Five strictly correlated electrons in a power-law cloud

In continuous three-dimensional space, five electrons have a density ρ ∝ (1 + r²/4)⁻⁴. Pairs at distance d repel with w = 1/√(d² + 1). V is the least mean repulsion of any plan, a joint distribution of the 5 positions with density ρ.

Bounds on V are rounded outwards (lower ones down, upper ones up), and percentages come from the printed numbers.

A first bound uses only ∫r²ρ = 5·4 = 20. As Σ_{i<j} d² = 5Σ|r_i|² − |Σr_i|², the mean d² of the 10 pairs is at most (1/2)·20 = 10, and since w is falling and convex in d², V is at least 10 times w at that d²: V ≥ 3.01.

Upper bounds. The mean number N(r) within r is 1, 2, … at r = 0.900, 1.28, 1.70, 2.33. Cut ρ into 2000 thin shells of equal weight, deal them into 400 equally likely configurations, optimize each one's angles and rotate it at random. Placing electrons at N(r) = t, 1 + t, 2 + t, … for 0 < t < 1 gives V ≤ 3.69685, the zigzag t, 2 − t, 2 + t, 4 − t, 4 + t gives 3.67153, and annealing the deal gives 3.66762 (3 s).

Lower bounds. Suppose w ≥ g = u(r) + u(r′) + Σ_{l≤L} K_l(r, r′) P_l(cos θ) at all radii and mutual angles θ, where each kernel K_l is positive semidefinite. Summed over all pairs and self-pairs, its term is a sum of squared multipole moments, which average at least those of ρ (zero for l > 0). So V ≥ 4∫ρu + ½∬ρρK₀ − ½Σ∫ρK_l(r, r). A semidefinite program finds g in 18 radial splines, and interval arithmetic checks it everywhere, lowering it slightly where needed. Gaps to the best plan are relative to its repulsion:
L | unknowns | V ≥ | gap | time | g at r = r′ = 1.5
0 | 171 | 3.13023 | 15% | 4 s | 0.316
1 | 342 | 3.66282 | 0.13% | 6 s | 0.420 + 0.128 cos θ
2 | 513 | 3.66710 | 0.014% | 8 s | 0.432 + 0.145 cos θ + 0.018 P₂
3 | 684 | no gain | 0.014% | 9 s | 0.432 + 0.145 cos θ + 0.018 P₂
4 | 855 | no gain | 0.014% | 13 s | 0.432 + 0.145 cos θ + 0.019 P₂
Terms of g under 0.0005 in size are left out.

So 3.66710 ≤ V ≤ 3.66762. What follows is uncertified.

The bound's derivative approximates the Kantorovich potential v = δV/δρ; a trap −v would balance the repulsion. The last three columns are averages over the best plan, for an electron at r and for the count within r:
r | N(r) | ρ | v − v(3.8) | outward force | distance to nearest neighbour | count's variance
0.48 | 0.21 | 0.40 | 1.20 | 0.29 | 1.7 | 0.16
0.72 | 0.59 | 0.31 | 1.12 | 0.39 | 1.6 | 0.24
0.93 | 1.08 | 0.23 | 1.03 | 0.44 | 1.6 | 0.43
1.1 | 1.52 | 0.18 | 0.951 | 0.46 | 1.8 | 0.30
1.3 | 2.05 | 0.12 | 0.858 | 0.47 | 1.7 | 0.57
1.5 | 2.56 | 0.085 | 0.764 | 0.46 | 1.8 | 0.45
1.7 | 3.01 | 0.058 | 0.674 | 0.44 | 1.9 | 0.35
1.9 | 3.39 | 0.039 | 0.587 | 0.42 | 2.1 | 0.38
2.3 | 3.97 | 0.017 | 0.428 | 0.37 | 2.3 | 0.15
2.8 | 4.41 | 0.0066 | 0.258 | 0.31 | 2.6 | 0.24
3.8 | 4.79 | 0.0011 | 0 | 0.21 | 3.6 | 0.16

How closely the rounded series for g follow w at r = r′ = 1.5:
θ | w | L = 1 | L = 2
15° | 0.931 | 0.544 | 0.588
30° | 0.790 | 0.531 | 0.569
45° | 0.657 | 0.511 | 0.539
60° | 0.555 | 0.484 | 0.502
75° | 0.480 | 0.453 | 0.462
90° | 0.426 | 0.420 | 0.423
105° | 0.387 | 0.387 | 0.387
120° | 0.359 | 0.356 | 0.357
150° | 0.326 | 0.309 | 0.318
180° | 0.316 | 0.292 | 0.305

Each program's dual is a relaxed pair distribution. In any plan 5 + 2⟨Σ_{i<j} P_l(cos θ)⟩ is a mean square, but these distributions need to keep it nonnegative only for l ≤ L:
l | L = 1 | L = 2 | plan
1 | 0.3 | 0.3 | 0.3
2 | −1.6 | 0.5 | 0.6
3 | 10 | 7 | 8
4 | 8 | 8 | 7
5 | 0.7 | 1.2 | 2.6
6 | 6 | 7 | 6

Some of the plan's configurations, as radii and angles from the outermost, with their repulsion before rounding:
2.9 at 0°, 1.6 at 115°, 1.6 at 113°, 1.5 at 111°, 0.37 at 7°: repulsion 3.72
3.0 at 0°, 2.0 at 137°, 1.4 at 106°, 1.2 at 97°, 0.55 at 53°: repulsion 3.70
3.4 at 0°, 1.9 at 142°, 1.4 at 106°, 1.1 at 90°, 0.67 at 54°: repulsion 3.66
2.3 at 0°, 2.2 at 126°, 1.9 at 118°, 0.77 at 87°, 0.76 at 86°: repulsion 3.74
2.4 at 0°, 2.3 at 129°, 1.8 at 116°, 0.86 at 89°, 0.68 at 82°: repulsion 3.74